Heat-bath dynamics of the paths of a 4-state Markov chain

A doubly infinite sequence of the letters a, b, c, d is a stationary Markov chain, whose transition matrix is [[1,3,2,0], [3,0,1,2], [3,1,1,1], [1,2,3,0]]/6. At rate 1 each site is redrawn given all the others. Bound the generator's gap Δ in equilibrium.

All bounds are rounded outwards (lower ones down, upper ones up). The percentage width comes from the printed bounds, as does the percentage after “at least”, which is rounded down.

Minus the generator is H = Σhᵢ, with projectors hᵢ = 1 − (conditional average over site i). In each context, with a dot for that site, the odds of a:b:c:d are
1:9:6:0 in a·a
3:0:2:0 in a·b
2:3:2:0 in a·c
0:3:1:0 in a·d
3:0:3:2 in b·a
9:0:1:4 in b·b
6:0:1:6 in b·c
3:3:3:1 in c·a
9:0:1:2 in c·b
6:1:1:3 in c·c
0:2:1:0 in c·d
1:6:9:0 in d·a
1:0:1:0 in d·b
2:2:3:0 in d·c
0:4:3:0 in d·d
Elsewhere its value is forced.
The moves connect all fillings of 2 or more sites, so only constants are invariant.

Path coupling gives Δ ≥ κ if a one-site difference between two copies always heals faster, by κ, than it spreads. The same update rule extends to forbidden configurations, so the copies may pass through those. The difference heals at rate 1, and spreads at the total variation by which it shifts a neighbour's law. When the site beyond is a, b, c, d, that is:
difference | left | right | worst total
a/b | 9/16, 17/56, 31/60, 7/16 | 9/16, 23/70, 58/91, 3/4 | 21/16
a/c | 25/112, 31/104, 23/55, 25/112 | 27/80, 19/60, 41/77, 1/12 | 366/385
a/d | 3/16, 5/8, 2/5, 11/56 | 3/16, 1/10, 1/7, 5/28 | 13/16
b/c | 3/7, 33/182, 9/44, 2/7 | 3/10, 5/42, 27/143, 2/3 | 23/21
b/d | 3/4, 13/14, 11/12, 4/7 | 9/16, 3/7, 58/91, 4/7 | 285/182
c/d | 9/28, 12/13, 9/11, 2/7 | 27/80, 5/12, 41/77, 2/21 | 1457/1001
So κ = 1 − 285/182 = −103/182, which fails.

On 2 free sites (in parentheses) between fixed ones, the slowest blocks of H are
a(10 fillings, from aa)a: eigenvalues 0, 0.416, 0.899, 1, 1.10, …
a(10 fillings, from aa)c: eigenvalues 0, 0.437, 0.883, 1, 1.12, …
a(ab,ac,bc,cb,cc)d: [[273,−105,0,−168,0], [−315,615,−180,0,−120], [0,−120,240,0,−120], [−252,0,0,392,−140], [0,−120,−180,−280,580]]/420, characteristic polynomial x(x − 1)(x − 2)(420x² − 840x + 289), eigenvalues 0, 0.442, 1, 1.56, 2
b(10 fillings, from aa)c: eigenvalues 0, 0.425, 0.841, 1, 1.16, …
c(13 fillings, from aa)a: eigenvalues 0, 0.431, 0.838, 0.925, 1.07, …
c(10 fillings, from aa)b: eigenvalues 0, 0.501, 0.882, 1, 1.12, …
c(13 fillings, from aa)c: eigenvalues 0, 0.330, 0.860, 0.897, 1.10, …
d(10 fillings, from aa)a: eigenvalues 0, 0.489, 0.889, 1, 1.11, …
d(10 fillings, from aa)c: eigenvalues 0, 0.486, 0.873, 1, 1.13, …

The transfer matrix on a, b, c, d is [[1,3,2,0], [3,0,1,2], [3,1,1,1], [1,2,3,0]]/6. From (x − 1)(108x³ + 72x² + 6x + 1) = 0 its top eigenvalue is 1, with left vector (128, 97, 100, 49) and right (1, 1, 1, 1). So P(aa) = 32/561, P(ab) = 32/187, P(ac) = 64/561, P(ba) = 97/748, P(bc) = 97/2244, P(bd) = 97/1122, P(ca) = 25/187, P(cb) = 25/561, P(cc) = 25/561, P(cd) = 25/561, P(da) = 49/2244, P(db) = 49/1122, P(dc) = 49/748.

Upper bounds. A test function Σₓe^(ikx)uₓ gives Δ ≤ f/S, its Dirichlet form over its variance, per site. Below, [w] is 1 where the string w occurs and 0 elsewhere. For u = [b] at k = π, f sums probability × rate × |change|² over one direction of each move that contributes: a(b→a)a 16/187 × 1/16 × 1; a(b→a)c 16/561 × 2/7 × 1; a(c→b)a 32/561 × 9/16 × 1; a(c→b)c 32/1683 × 3/7 × 1; a(c→b)d 32/1683 × 3/4 × 1; c(b→a)a 25/1122 × 3/10 × 1; c(b→a)c 25/3366 × 6/11 × 1; c(c→b)a 25/1122 × 3/10 × 1; c(c→b)c 25/3366 × 1/11 × 1; c(c→b)d 25/3366 × 2/3 × 1; c(d→b)a 25/3366 × 3/10 × 1; c(d→b)c 25/1122 × 1/11 × 1; d(b→a)a 49/2244 × 1/16 × 1; d(b→a)c 49/6732 × 2/7 × 1; d(c→b)a 49/1496 × 3/8 × 1; d(c→b)c 49/4488 × 2/7 × 1; d(c→b)d 49/4488 × 4/7 × 1. S is the Fourier sum of the covariances at all distances, and both come from unrounded values. The best few distinct bounds from each length of string, with k the best multiple of π/2 or π/3 for each u:
u | mean | covariance at distance 0, 1, … | k | S | f | Δ ≤
[a] | 64/187 | 0.225, −0.0601, 0.0350 | π | 4032/7667 | 0.1605 | 0.306
[b] | 97/374 | 0.192, −0.0673, 0.0336 | π | 0.4966 | 0.1204 | 0.243
[a] − [b] | 31/374 | 0.595, −0.251, 0.141 | π | 1.806 | 0.3362 | 0.187
[b] − [d] | 24/187 | 0.374, −0.147, 0.0808 | π | 485/451 | 0.219 | 0.204
[ab] | 32/187 | 0.142, −0.0293, 472/34969 | π | 2144/7667 | 0.12473 | 0.447
[ba] | 97/748 | 0.113, −0.0168, 0.0156 | π | 0.2159 | 0.1266 | 0.587
Optimizing u on 2, 3, 4, 5 sites (9, 30, 99, 327 parameters, 0.6 s) gives Δ ≤ 0.0983, 0.0938, 0.0934, 0.0934 at k = π.

Lower bounds. Let εₘ be the least nonzero level of m consecutive terms with the worst fixed boundary. Terms more than 1 apart commute, so their products are ≥ 0, and ‖h‖ ≤ 1. Squaring the block and adding its translates, as Knabe did, then gives Δ ≥ (mεₘ − 1)/(m − 1), which no length below makes positive. More flexibly, a semidefinite program makes Σᵢⱼhᵢhⱼ/(m − |i − j|) − γΣhᵢ/m + Y⊗1 − 1⊗Y ≥ 0 on the block, where Y acts on the excited states of m − 1 terms, within each class of strings that they connect. Over all translates Y cancels and only distant products are missing, so H² ≥ γH and Δ ≥ γ.
m | largest matrix | εₘ ≥ | that boundary | unknowns in Y | γ | seconds
2 | 13 | 0.3296 | c…c | 41 | fails (≈ −0.065) | 0.06
3 | 43 | 0.2340 | a…c | 604 | 0.0775 | 0.5
4 | 142 | 0.1816 | c…c | 7122 | 0.0909 | 68

What mattered at m = 3. Each version of that inequality is limited by a worst block state (uncertified), whose products at distance 0, 1, … add up to about the best γ, in units of its energy. With Y = 0 it has 21, 51, 28% of its energy on successive terms, whereas Y forces equal shares.
version | % of its energy in the leading contexts | products by distance | γ
Y = 0 | a·c: 21, c·a: 18, c·c: 17, a·a: 12, the rest: 32 | 1.000, −1.155, 0.028 | none
no products beyond distance 1 | c·c: 20, c·a: 20, a·c: 16, a·a: 14, the rest: 30 | 1.000, −1.021 | none
full | c·a: 22, a·c: 15, c·c: 14, a·a: 10, the rest: 39 | 1.0000, −0.9492, 0.0267 | 0.0775

So 0.0909 ≤ Δ ≤ 0.0934, a width of 2.7% of the upper bound. The level ε₄ exceeds Δ by at least 94%.